A quantum dot of 19 unit cubes in three layers

Layer 1:
· · · · · ·
· · A B · ·
· · · · · ·
C D E F · ·
· · · · · ·

Layer 2:
· · · G · ·
· · H I J K
· · L M N ·
· · O P Q ·
· · · · R ·

Layer 3:
· · · · · ·
· · · S · ·
· · · · · ·
· · · · · ·
· · · · · ·

Layers are stacked along z, with x to the right and y up the page. Bound the lowest eigenvalue λ of the continuum −∇² in the union of A to S, with ψ = 0 on its surface. How much does λ rise when one cube is removed?

Bounds, including those on each rise, are rounded outwards (lower ones down, upper ones up). Gaps and rises come from the printed bounds.

Enlarging the dot lowers λ, so the enclosing 6×5×3 box gives λ ≥ π²(1/36 + 1/25 + 1/9) ≥ 1.765. The ball of the same volume 19, with a radius just under 1.6554, lies lower too (Faber–Krahn), so λ ≥ π²/1.6554² ≥ 3.601. Along a wall-to-wall chord of length ℓ, the kinetic energy is at least π²/ℓ² per unit probability. Summed over the axis-parallel chords through a point, 1/ℓ² is 1/16 + 1/16 + 1/9 = 17/72 in I; 1/16 + 1/9 + 1/4 = 61/144 in H and P; 1/9 + 1/9 + 1/4 = 17/36 in O; 1/16 + 1/16 + 1 = 9/8 in J; 1/16 + 1/9 + 1 = 169/144 in M, N and Q; 1/9 + 1/9 + 1 = 11/9 in L; and no less in A, B, C, D, E, F, G, K, R and S. So λ ≥ 17π²/72 ≥ 2.330.

A plane section, which costs at least its own lowest level (certified separately), can replace two of the chords. Each cube then pays for its section and for the chord normal to it.

normal | sections and their lower bounds | a cheapest cube | λ ≥
x | BFGIMPS 6.51; AEHLO 8.98; JNQR 10.48; C, D, K 19.73 | F: 6.51 + π²/16 | 7.12
y | ABHIJKS 4.30; CDEFOPQ 4.49; LMN 10.96; G, R 19.73 | I: 4.30 + π²/16 | 4.91
z | GHIJKLMNOPQR 2.06; CDEF 10.48; AB 12.33; S 19.73 | I: 2.06 + π²/9 | 3.15

The inscribed 3×3×1 box HIJLMNOPQ gives λ ≤ 11π²/9 ≤ 12.07. A better trial state mixes the normalized ground states of four boxes, each extended by zero: u₁ on HIJLMNOPQ (3×3×1, level 12.07), u₂ on ABHI (2×1×2, level 14.81), u₃ on EFOP (2×1×2, level 14.81) and u₄ on BIS (1×1×3, level 20.84). Where they overlap, (∫uᵢuⱼ, ∫∇uᵢ·∇uⱼ) is (0.174, 0.812) for u₁u₂ and u₁u₃; (0.183, 0.605) for u₁u₄; (0.486, 6.54) for u₂u₄. These are rounded to the safe side, and ψ = 10u₁ + 3u₂ + 3u₃ + u₄ has ∫ψ² ≥ 146.456 and ∫|∇ψ|² ≤ 1643.2, so λ ≤ 11.22.

Hersch's method gives each shared face its own number p, and adds p∫ψ² over that face to the energy on one side and −p∫ψ² on the other, which changes nothing in total. Each cube then separates into intervals with these Robin coefficients at their ends (∞ at walls), and λ is at least the lowest cube's level. The table gives each interval's two coefficients and its ground state, with rounded constants and coordinates measured within the cube, and adds up the exact levels, each rounded down.

cube | x ends: ground state | y | z | level ≥
A | (∞, −0.7): sin(0.921x) | (∞, ∞): sin(πy) | (∞, −1.5): sinh(1.29z) | 0.84 + 9.86 − 1.66 = 9.04
B | (0.7, ∞): sin(1.92(1−x)) | (∞, ∞): sin(πy) | (∞, −2.2): sinh(2.14z) | 3.68 + 9.86 − 4.58 = 8.96
C | (∞, −3.2): sinh(3.19x) | (∞, ∞): sin(πy) | (∞, ∞): sin(πz) | −10.18 + 9.86 + 9.86 = 9.54
D | (3.2, −3.2): exp(3.2x) | (∞, ∞): sin(πy) | (∞, ∞): sin(πz) | −10.24 + 9.86 + 9.86 = 9.48
E | (3.2, −0.5): sin(0.754x + 0.23) | (∞, ∞): sin(πy) | (∞, −1.4): sinh(1.14z) | 0.56 + 9.86 − 1.31 = 9.11
F | (0.5, ∞): sin(1.84(1−x)) | (∞, ∞): sin(πy) | (∞, −2.1): sinh(2.03z) | 3.37 + 9.86 − 4.12 = 9.11
G | (∞, ∞): sin(πx) | (−3.2, ∞): sinh(3.19(1−y)) | (∞, ∞): sin(πz) | 9.86 − 10.18 + 9.86 = 9.54
H | (∞, −1.1): sinh(0.553x) | (1.4, ∞): sin(2.15(1−y)) | (1.5, ∞): sin(2.17(1−z)) | −0.31 + 4.61 + 4.72 = 9.02
I | (1.1, 2.1): cos(1.55x − 0.62) | (1.3, 3.2): sin(1.72(1−y) + 0.49) | (2.2, 3.2): sin(1.90(1−z) + 0.53) | 2.40 + 2.96 + 3.59 = 8.95
J | (−2.1, 3.2): sinh(2.09(1−x) + 0.78) | (0.8, ∞): sin(1.96(1−y)) | (∞, ∞): sin(πz) | −4.36 + 3.83 + 9.86 = 9.33
K | (−3.2, ∞): sinh(3.19(1−x)) | (∞, ∞): sin(πy) | (∞, ∞): sin(πz) | −10.18 + 9.86 + 9.86 = 9.54
L | (∞, −0.4): sin(1.26x) | (−0.2, −1.4): cosh(1.57y − 0.13) | (∞, ∞): sin(πz) | 1.59 − 2.46 + 9.86 = 8.99
M | (0.4, 1): cos(1.09x − 0.35) | (0.1, −1.3): cosh(1.43y + 0.070) | (∞, ∞): sin(πz) | 1.19 − 2.06 + 9.86 = 8.99
N | (−1, ∞): (1−x) | (0.7, −0.8): cosh(0.826y + 1.2) | (∞, ∞): sin(πz) | −0.69 + 9.86 = 9.17
O | (∞, −0.4): sin(1.26x) | (∞, 0.2): sin(1.69y) | (1.4, ∞): sin(2.15(1−z)) | 1.59 + 2.85 + 4.61 = 9.05
P | (0.4, 1.3): cos(1.17x − 0.33) | (∞, −0.1): sin(1.50y) | (2.1, ∞): sin(2.31(1−z)) | 1.36 + 2.26 + 5.33 = 8.95
Q | (−1.3, ∞): sinh(0.978(1−x)) | (3.2, −0.7): sin(0.376y + 0.12) | (∞, ∞): sin(πz) | −0.96 + 0.14 + 9.86 = 9.04
R | (∞, ∞): sin(πx) | (∞, −3.2): sinh(3.19y) | (∞, ∞): sin(πz) | 9.86 − 10.18 + 9.86 = 9.54
S | (∞, ∞): sin(πx) | (∞, ∞): sin(πy) | (−3.2, ∞): sinh(3.19(1−z)) | 9.86 + 9.86 − 10.18 = 9.54

Hence λ ≥ 8.95, set by I and P, which beats the planes' 7.12. Subdividing tightens this. Each row below uses the optimal p on its grid for the lower bound, and Rayleigh–Ritz with piecewise triquadratic functions for the upper one. Graded parts grow as 1:3:5 from both ends.

parts per side | numbers p | functions | lower | upper | gap/upper | time
1 | 24 | 49 | 9.04 | 10.31 | 12% | 20 ms
2 equal | 324 | 747 | 9.20 | 10.14 | 9.3% | 70 ms
4 equal | 3120 | 7735 | 9.56 | 10.03 | 4.7% | 0.8 s
4 graded | 3120 | 7735 | 9.69 | 10.00 | 3.1% | 0.9 s
6 graded | 11124 | 28259 | 9.81 | 9.98 | 1.7% | 5.4 s

Removing a cube can only raise λ. The same method encloses the new level, here for seven of the cubes, favouring the well-occupied ones, beside the (uncertified) probability that each held before. Rises are measured from [9.81, 9.98].

removed | probability | lower | upper | rise
B | 4.5% | 10.58 | 10.80 | 6.0% to 11%
H | 12% | 10.85 | 11.10 | 8.7% to 14%
I, which cuts off G and S | 40% | 11.12 | 11.35 | 11% to 16%
L | 6.2% | 10.68 | 11.06 | 7.0% to 13%
M | 17% | 12.16 | 12.54 | 21% to 28%
N | 3.4% | 10.19 | 10.53 | 2.1% to 7.4%
O | 2.2% | 9.83 | 10.16 | at most 3.6%